7 + 12 unequal charges on the sphere S² with the Gaussian core exp(−3r²)

19 classical particles lie on the unit sphere in ℝ³: 7 of kind A with charge q = 1 and 12 of kind B with charge q = 3. A pair at chord distance r has the energy qq′ times exp(−3r²). Enclose the lowest total energy E₀.

Bounds are rounded outwards (lower ones down, upper ones up). Unless stated otherwise, gaps come from the printed bounds.

With t = x·y = 1 − r²/2, two unit charges have f(t) = exp(6t − 6). The zonal polynomials of S² are P₁ = t, P₂ = (3t² − 1)/2, P₃ = (5t³ − 3t)/2, P₄ = (35t⁴ − 30t² + 3)/8, … By the addition theorem, Σ_ij z_i z_j P_k(t_ij) ≥ 0 for any weights z.

First take z = q. Then any h = Σ c_k P_k ≤ f with c₁, c₂, … ≥ 0 gives E₀ ≥ [1849c₀ − 115h(1)]/2, as Σq = 43 and Σq² = 115. That is the Delsarte–Yudin problem for M = 1849/115 ≈ 16.078 equal particles. If their low multipoles vanished, a particle's partners would have Σ t^j = M⟨t^j⟩ − 1, with the uniform average ⟨t^j⟩, that is −1, 4.3594, −1, 2.2157, −1, 1.2969, … The best h of degree m touches f at the nodes t of their Gauss or Radau rule, with weights w, and proves 57.5 Σ w f. The table uses the unrounded t and w.
m | t (w) | f(t) | lower bound
1 | −0.066 (15.08) | 0.001665 | 1.4
2 | −1 (3.71), 0.239 (11.37) | 6.144×10⁻⁶, 0.01038 | 6.7
3 | −0.617 (7.31), 0.451 (7.77) | 6.129×10⁻⁵, 0.03712 | 16.61
4 | −1 (1.57), −0.374 (7.34), 0.535 (6.18) | 6.144×10⁻⁶, 0.0002635, 0.06157 | 21.97
5 | −0.822 (3.56), −0.179 (6.25), 0.577 (5.27) | 1.787×10⁻⁵, 0.0008482, 0.07900 | 24.25
6 | −1 (0.07), −0.814 (3.53), −0.175 (6.21), 0.577 (5.26) | 6.144×10⁻⁶, 1.874×10⁻⁵, 0.0008656, 0.07921 | 24.27

A single h touches f at the same t for all pairs, whatever their charges. Instead give pairs of the kinds a and b their own h_ab = c_ab + Σ G_k[a, b] P_k ≤ f. If the matrices G_k are positive semidefinite, each multipole term T_k = ½ Σ_ij q_i q_j G_k[a_i, a_j] P_k(t_ij) is nonnegative, and E is a constant plus Σ_pairs qq′(f − h_ab) + Σ T_k. A certificate of degree 4, checked in interval arithmetic, is
h_AA = 0.05848 + 0.18 P₁ + 0.1969 P₂ + 0.1598 P₃ + 0.0843 P₄
h_AB = 0.0557 + 0.1485 P₁ + 0.1581 P₂ + 0.1134 P₃ + 0.0481 P₄
h_BB = 0.04905 + 0.1226 P₁ + 0.127 P₂ + 0.0828 P₃ + 0.0293 P₄
The G_k pass an exact positivity test, with determinants 1.6×10⁻⁵, 1.1×10⁻⁵, 0.00037, 0.00016. The constant is qq′c_ab for each pair, less ½q² Σ_k G_k[a, a] for each particle:
E₀ ≥ 21 × 0.05848 + 252 × 0.0557 + 594 × 0.04905 − 3.5 × 0.621 − 54 × 0.3617 = 22.69488.

Semidefinite programs give the best certificates. The middle columns are the dual optimum's nearest shell with at least 0.05 partners, as t (partners), and are uncertified.
degree | A around A | A around B | B around B | lower bound | seconds
1 | 0.006 (6) | −0.037 (7) | −0.081 (11) | 1.4 | 0.05
2 | 0.341 (5.28) | 0.279 (5.06) | 0.218 (8.4) | 6.9 | 0.07
4 | 0.706 (4.32) | 0.592 (2.23) | 0.499 (4.9) | 22.73 | 0.1
5 | 0.793 (3.97) | 0.629 (1.64) | 0.533 (4.43) | 25.274 | 0.1
7 | 0.849 (2.94) | 0.631 (1.47) | 0.536 (4.47) | 25.626 | 0.2
12 | 1 (0.13) | 0.618 (1.36) | 0.544 (4.41) | 25.754 | 0.3
20 | 1 (0.13) | 0.618 (1.38) | 0.544 (4.4) | 25.760 | 0.7

The best of 800 numerical descents (point group Cs) has its nearest pairs in these ranges (up to four in a row).
pairs | t (partners) | energy of all such pairs
A around A | 0.89 to 0.87 (1.71), 0.69 to 0.64 (1.43), 0.04 (0.57), −0.39 to −0.4 (1.14) | 3.5794
A around B | 0.72 to 0.63 (1.25), 0.54 (0.17), 0.47 (0.17), 0.41 (0.17) | 7.7052
B around B | 0.59 to 0.49 (4.17), 0.03 (0.17), −0.09 (0.33), −0.16 to −0.39 (3.83) | 14.7803
So 25.760 ≤ E₀ ≤ 26.065. Relative to the upper bound, the gap is 6.9% with a single h of degree 6, and with matrices 95% at degree 1, 74% at 2, 13% at 4, 3.0% at 5, 1.7% at 7, 1.2% at 12 and 1.2% at 20.

From unrounded values, the last gap comes from f − h on AB pairs (26%), f − h on BB pairs (20%), f − h on AA pairs (15%), T₆ (8%) and other terms, each no larger (31% in all). In the degree-20 certificate, the top eigenvectors of G₁, G₂, …, times the charges, weight a B 2.53, 2.46, 2.3, 2.02, 1.49, 0.52, −0.31, −0.95 times as much as an A, against the charge ratio 3.